Self-gravitating matter in 2D: 28 fermions with 10, 9 and 9 in three internal states

In the 2D continuum, with ħ = G = m = 1, 28 fermions with 10, 9 and 9 in three internal states have H = Σ pᵢ²/2 − Σ 1/rᵢⱼ, with 378 pairs. Bound the lowest energy E at zero total momentum.

Final and intermediate bounds are rounded outwards (lower ones down, upper ones up). Gaps come from the printed bounds.

1. Pairs. Since Σ pᵢ² = Σ (pᵢ − pⱼ)²/28, H is 1/14 of a sum over pairs of −∇² − 14/r, whose lowest even and odd levels are −196 and −196/9. Ignoring the Pauli principle, E ≥ −27·196 = −5292.
The swaps of internal states sum to at least the total content (column − row) of the Young diagram with rows 10, 9, 9, which is 45 + 27 + 18 = 90. So on average at least 234 pairs are odd in space, and E ≥ −(1/14)(144·196 + 234·(196/9)) = −2380.

2. Each particle as a nucleus. Following Lévy-Leblond, H = Σᵢ Σⱼ (pⱼ²/54 − 1/(2rᵢⱼ)) over j ≠ i. For each i the other 27 are independent fermions with levels −27/(8n²), where n = 1/2, 3/2, 5/2, … has 1, 3, 5, … orbitals.
For ten choices of i they fill the shells as 3, 9, 15, and Σ 1/n² = 3/(1/4) + 9/(9/4) + 15/(25/4) = 18.4.
For 18 choices of i they fill the shells as 3, 9, 14, 1, and Σ 1/n² = 3/(1/4) + 9/(9/4) + 14/(25/4) + 1/(49/4) = 22444/1225.
So E ≥ −(27/8)·(10·18.4 + 18·(22444/1225)) ≥ −1734.1.

3. A determinant. Fill the unit oscillator's orbitals, labelled by right and left circular quanta: (0,0) (1,0) (0,1) (2,0) (1,1) (0,2) (3,0) (2,1) (1,2) (0,3) for one internal state; (0,0) (1,0) (0,1) (2,0) (1,1) (0,2) (3,0) (2,1) (1,2) for two internal states. The pair distribution follows from the form factors ⟨a|e^(ik·r)|b⟩, quoted without e^(−x/2), where x = k²/2. Each mode contributes the Laguerre polynomial Lₙ(y) on the diagonal, and the squared modulus (m!/n!)y^(n−m)[Lₘ^(n−m)(y)]² between m < n quanta, with y = x/2.
The diagonal form factors sum to 28 − 27x + 27x²/4 − 11x³/24, whose square is 784 − 1512x + 1107x² − 2341x³/6 + 1125x⁴/16 − 99x⁵/16 + 121x⁶/576.
Exchange removes the sum of all squared moduli, 10 + 10x² − 5x³ + 25x⁴/12 − x⁵/3 + x⁶/36 (one internal state) and 9 + 31x²/4 − 7x³/2 + 287x⁴/192 − 47x⁵/192 + 49x⁶/2304 (each of two internal states).
Halving the rest, Σ⟨e^(ik·rᵢⱼ)⟩ = (378 − 756x + 2163x²/4 − 2269x³/12 + 6263x⁴/192 − 515x⁵/192 + 161x⁶/2304)e^(−x). By Fourier transformation, xʲe^(−x) adds to ⟨rˢ⟩ the Gaussian's value times (−s/2)(1 − s/2)…(j − 1 − s/2).
In Σ⟨1/rᵢⱼ⟩ the powers of x count as 1, 1/2, 3/4, 15/8, … times √(π/2), which gives (378 − 378 + 6489/16 − 11345/32 + 219205/1024 − 162225/2048 + 185955/16384)·√(π/2) ≥ 247.19.
No particle can lose a quantum, so the centre of mass is in its ground state, and the relative motion has the oscillator energy 54 + 27 = 81, half of it kinetic.
The best dilation gives E ≤ −247.19²/162 ≤ −377.1. Jensen's inequality with Σ⟨rᵢⱼ²⟩ = 2268 would have given only −378³/(2268·162) = −147.

Result: −1734.1 ≤ E ≤ −377.1. Relative to the trial state's total binding, 377.1, the gaps are 1303% (pairs), 531% (even and odd pairs) and 360% (Lévy-Leblond). As bosons in one Gaussian, the 28 would reach −(378·√(π/2))²/54 ≤ −4156.3, so the Pauli principle costs at least 2422.2.